Two-photon Rabi model with a Kerr term: which of two sectors lies lower

A doublet (σz = ±1, σ₊ = σ₋† = |↑⟩⟨↓|) couples to an untruncated oscillator a. In units of a's quantum,
H = a†a + σz + 0.05a†²a² + 0.2(a² + a†²)(σ₊ + σ₋).
E₁ is the lowest energy among the states that H connects to |0,↓⟩ (no quanta), and E₂ the same for |1,↓⟩. Enclose E₂ − E₁.

Bounds, which may include a small safety margin, are rounded outwards (lower ones down, upper ones up), and pivots are rounded down. Gaps come from the printed numbers.

First sector. a²σ₊ annihilates |0,↓⟩, and a†²σ₊ and a†²σ₋ alternately generate |0,↓⟩, |2,↑⟩, |4,↓⟩, |6,↑⟩, |8,↓⟩, …. In this chain d(n) = ⟨n|H|n⟩ and β(n) = ⟨n−1|H|n⟩², counting sites from 0.
|4j,↓⟩: d(2j) = 4j − 1 + 0.05(4j)(4j−1) = 0.8j² + 3.8j − 1, β(2j) = 0.04(4j)(4j−1).
|4j+2,↑⟩: d(2j+1) = (4j+2) + 1 + 0.05(4j+2)(4j+1) = 0.8j² + 4.6j + 3.1, β(2j+1) = 0.04(4j+2)(4j+1).
Thus d = −1, 3.1, 3.6, 8.5, 9.8, 15.5, 17.6, 24.1, … and β = 0, 0.08, 0.48, 1.2, 2.24, 3.6, 5.28, 7.28, ….

Second sector. a²σ₊ annihilates |1,↓⟩, and a†²σ₊ and a†²σ₋ alternately generate |1,↓⟩, |3,↑⟩, |5,↓⟩, |7,↑⟩, |9,↓⟩, ….
|4j+1,↓⟩: d(2j) = (4j+1) − 1 + 0.05(4j+1)(4j) = 0.8j² + 4.2j, β(2j) = 0.04(4j+1)(4j).
|4j+3,↑⟩: d(2j+1) = (4j+3) + 1 + 0.05(4j+3)(4j+2) = 0.8j² + 5j + 4.3, β(2j+1) = 0.04(4j+3)(4j+2).
Thus d = 0, 4.3, 5, 10.1, 11.6, 17.5, 19.8, 26.5, … and β = 0, 0.24, 0.8, 1.68, 2.88, 4.4, 6.24, 8.4, ….

In the first sector, ψ = (50, −4, 1) has Σψ² = 2517 and Σdψ² = −2500 + 49.6 + 3.6 = −2446.8, and the links subtract 2(200√0.08 + 4√0.48) ≥ 118.6, so ⟨H⟩ ≤ (−2446.8 − 118.6)/2517 ≤ −1.019. For any weight q > 0, a link can lower the energy by at most qψ(n)² + (β/q)ψ(n−1)², by a completed square. So H ≥ diag R, with R(n) = d(n) − q(n) − β(n+1)/q(n+1) and q(0) = 0. In the second sector, q(2j) = 0.8(4j+1) and q(2j+1) = 0.8(4j+3) give, for n ≥ 1,
R(2j) = 0.8j² + 4.2j − 0.8(4j+1) − 0.05(4j+2) = 0.8j² + 0.8j − 0.9,
R(2j+1) = 0.8j² + 5j + 4.3 − 0.8(4j+3) − 0.05(4j+4) = 0.8j² + 1.6j + 1.7.
Beyond site 3, R(n) ≥ R(4) = 3.9 ≥ x = −0.059, so there the pivots of H − x, eliminated inwards by p(n) = d(n) − x − β(n+1)/p(n+1), are at least q(n). From q(4) = 7.2, rounding down:
p(3): 10.159 − 2.88/7.2 → 9.759
p(2): 5.059 − 1.68/9.759 → 4.886
p(1): 4.359 − 0.8/4.886 → 4.195
p(0): 0.059 − 0.24/4.195 → 0.001
All are positive, so E₂ ≥ −0.059 > −1.019 ≥ E₁.

Conversely, for E₂, ψ = (50, −6, 1) has Σψ² = 2537 and Σdψ² = 154.8 + 5 = 159.8, and the links subtract 2(300√0.24 + 6√0.8) ≥ 304.6, so ⟨H⟩ ≤ (159.8 − 304.6)/2537 ≤ −0.057. For E₁, q(2j) = 4j and q(2j+1) = 4j+2 give
R(2j) = 0.8j² + 3.8j − 1 − 4j − 0.04(4j+1) = 0.8j² − 0.36j − 1.04,
R(2j+1) = 0.8j² + 4.6j + 3.1 − (4j+2) − 0.04(4j+3) = 0.8j² + 0.44j + 0.98.
Beyond site 3, R(n) ≥ R(4) = 1.44 ≥ x = −1.021, and from q(4) = 8:
p(3): 9.521 − 2.24/8 → 9.241
p(2): 4.621 − 1.2/9.241 → 4.491
p(1): 4.121 − 0.48/4.491 → 4.014
p(0): 0.021 − 0.08/4.014 → 0.001
Hence 0.96 ≤ E₂ − E₁ ≤ −0.057 + 1.021 = 0.964.

With more digits, and the two gaps' sum relative to the splitting of about 0.963:
last site kept | E₁ | E₂ | both gaps/splitting | decided | time
1 | [−1.02001, −1.01942] | [−0.0578, −0.0551] | 0.0034 | yes | 7 ms
2 | [−1.019944, −1.019920] | [−0.05730, −0.05715] | 1.8e-4 | yes | 8 ms
3 | [−1.01993505, −1.01993460] | [−0.0572319, −0.0572288] | 3.7e-6 | yes | 7 ms
So 0.9627027 ≤ E₂ − E₁ ≤ 0.9627063 from the last row, against 1 without the coupling. The last row's upper states have ⟨a†a⟩ ≈ 0.0104 and ⟨σz⟩ ≈ −0.990, against ⟨a†a⟩ ≈ 1.03 and ⟨σz⟩ ≈ −0.973 (uncertified).

With the couplings scaled by λ:
λ | E₂ − E₁
0.25 | [0.997, 0.998]
0.5 | [0.990, 0.991]
0.75 | [0.979, 0.980]
1 | [0.962, 0.963]
1.25 | [0.940, 0.941]
1.5 | [0.912, 0.913]
2 | [0.836, 0.837]